Sobolev's inequality for an ellipsoidal well

A particle in three dimensions has H = −∇² − λv (ħ²/2m = 1), with v = 1/(s² + 1)² and s² = 3x² + y² + 2yz + 2z². Enclose the coupling λ* above which it binds.

Bounds are rounded outwards (lower ones down, upper ones up). Their gap and ratio come from the rounded numbers as printed.

Sobolev's inequality ∫|∇ψ|² ≥ 3(π/2)^(4/3)‖ψ‖₆² and Hölder's exclude binding while λ(∫v^(3/2))^(2/3) ≤ 3(π/2)^(4/3). The form s² has the matrix [[3, 0, 0], [0, 1, 1], [0, 1, 2]], with determinant 3 and trace 6. As ∫s²v^(3/2) ds = π/16, ∫v^(3/2) = 4π·(π/16)/√3 = √3·π²/12, and λ* ≥ 3(3)^(1/3) > 4.32.

For a trial function f(s), cut off far out, |∇s|² averages to a third of the trace. Here f = 1/√(s² + 1) has ∫s²f′² ds = 3π/16 and ∫s²vf² ds = π/16, so λ* ≤ 2·(3π/16)/(π/16) = 6.

So 4.32 ≤ λ* ≤ 6.00, a gap of 28% of the upper bound. The bounds' ratio is 1.39, of which a factor 1.39 is the arithmetic over the geometric mean of the matrix's eigenvalues.